Quenched free energy of a disordered directed polymer on three lanes

A directed path runs along three lanes, and at each step stays, with weight x, or moves to an adjacent lane. It then gains the weight u, v or w of the lane it is in. Steps are independently of type A with (u, v, w) = (4, 1, 1), B with (u, v, w) = (1, 1, 4) or C with (u, v, w) = (1, 4, 1), with probabilities 1/2, 1/4 and 1/4, and x = 2 throughout. Bound γ = lim ⟨ln Z⟩/N = −βf per step.

Bounds are rounded outwards (lower ones down, upper ones up), and the gaps between them come from the printed numbers.

The state is the lane. From the old state (row) to the new (column), the transfer matrices are A = [8 1 0; 4 2 1; 0 1 2], B = [2 1 0; 1 2 4; 0 1 8] and C = [2 4 0; 1 8 1; 0 4 2].

By Jensen, averaging Z itself bounds γ from above: (1/2)A + (1/4)B + (1/4)C = [20 7 0; 10 14 7; 0 7 14]/4 has the characteristic polynomial 16λ³ − 192λ² + 637λ − 490 and top eigenvalue 6.8224, so γ ≤ 1.9203. Multiplying each type's matrix by some c > 0 only adds ⟨ln c⟩ to γ, but can improve this annealed bound (Morita). Annealing shifts the types' frequencies to 0.547, 0.167 and 0.286, and c = (7, 10, 6) counters that. It gives [36 12 0; 18 24 15; 0 12 30], with eigenvalue 49.3992, and subtracting (1/2) ln 7 + (1/4) ln 10 + (1/4) ln 6 leaves γ ≤ 1.9034. Such weights on runs of 2 and 3 steps give 1.8934 and 1.8911. From below, ln Z is convex in the entries' logarithms, so each entry may be replaced by its geometric mean: [4 1.41421 0; 2 2.82843 1.41421; 0 1.41421 2.82843] has eigenvalue 5.4854, and γ ≥ 1.7020.

End the product of matrices with the column e = (1, 3, 1), which doesn't change γ. A step M after the k steps W multiplies Z by a weighted mean of the ratios of WMe's components to We's, whatever came earlier. So the mean logarithms of the least and greatest ratio bound γ.
k = 0: Ae = (11, 11, 5): 11/3 to 11; Be = (5, 11, 11): 11/3 to 11; Ce = (14, 26, 14): 26/3 to 14. So (3/4) ln(11/3) + (1/4) ln(26/3) ≤ γ ≤ (3/4) ln 11 + (1/4) ln 14, or 1.514 ≤ γ ≤ 2.459.
k = 1: AAe = (99, 71, 21): 21/5 to 9; ABe = (51, 53, 33): 51/11 to 33/5; ACe = (138, 122, 54): 54/5 to 138/11; BAe = (33, 53, 51): 51/11 to 33/5; BBe = (21, 71, 99): 21/5 to 9; BCe = (54, 122, 138): 54/5 to 138/11; CAe = (66, 104, 54): 27/7 to 33/7; CBe = (54, 104, 66): 27/7 to 33/7; CCe = (132, 236, 132): 118/13 to 66/7. So 1.669 ≤ γ ≤ 2.064.
k = 2: AAAe = (863, 559, 113): 113/21 to 863/99; AABe = (461, 343, 119): 461/99 to 17/3; AACe = (1226, 850, 230): 230/21 to 1226/99; ABAe = (317, 289, 155): 155/33 to 317/51; ABBe = (239, 325, 269): 239/51 to 269/33; ABCe = (554, 598, 398): 554/51 to 398/33; ACAe = (632, 526, 212): 106/27 to 316/69; ACBe = (536, 490, 236): 268/69 to 118/27; ACCe = (1292, 1132, 500): 250/27 to 646/69; BAAe = (269, 325, 239): 239/51 to 269/33; BABe = (155, 289, 317): 155/33 to 317/51; BACe = (398, 598, 554): 554/51 to 398/33; BBAe = (119, 343, 461): 461/99 to 17/3; BBBe = (113, 559, 863): 113/21 to 863/99; BBCe = (230, 850, 1226): 230/21 to 1226/99; BCAe = (236, 490, 536): 268/69 to 118/27; BCBe = (212, 526, 632): 106/27 to 316/69; BCCe = (500, 1132, 1292): 250/27 to 646/69; CAAe = (482, 688, 326): 163/27 to 241/33; CABe = (314, 508, 278): 157/33 to 139/27; CACe = (764, 1168, 596): 298/27 to 382/33; CBAe = (278, 508, 314): 157/33 to 139/27; CBBe = (326, 688, 482): 163/27 to 241/33; CBCe = (596, 1168, 764): 298/27 to 382/33; CCAe = (548, 952, 524): 131/33 to 137/33; CCBe = (524, 952, 548): 131/33 to 137/33; CCCe = (1208, 2152, 1208): 538/59 to 302/33. So 1.752 ≤ γ ≤ 1.978.

Gaps are relative to the plain annealed bound's excess over the last row's midpoint, 0.0306.
k | sequences | γ ≥ | γ ≤ | gap | time
2 | 27 | 1.752 | 1.978 | 739% | <0.01 s
3 | 81 | 1.817 | 1.939 | 399% | <0.01 s
4 | 243 | 1.851 | 1.918 | 219% | <0.01 s
5 | 729 | 1.869 | 1.905 | 118% | <0.01 s
6 | 2,187 | 1.879 | 1.899 | 65% | 0.02 s
7 | 6,561 | 1.884 | 1.895 | 36% | 0.05 s
8 | 19,683 | 1.8867 | 1.8923 | 18% | 0.1 s
10 | 177,147 | 1.8889 | 1.8906 | 5.6% | 1 s

The periodic chain ABCA = [1008 390 200; 936 422 258; 512 282 204] grows at 1.8312 per step, below γ. Long pure stretches, with eigenvalues 8.6185, 8.6185 and 5 + √17, give 2.1681, above γ.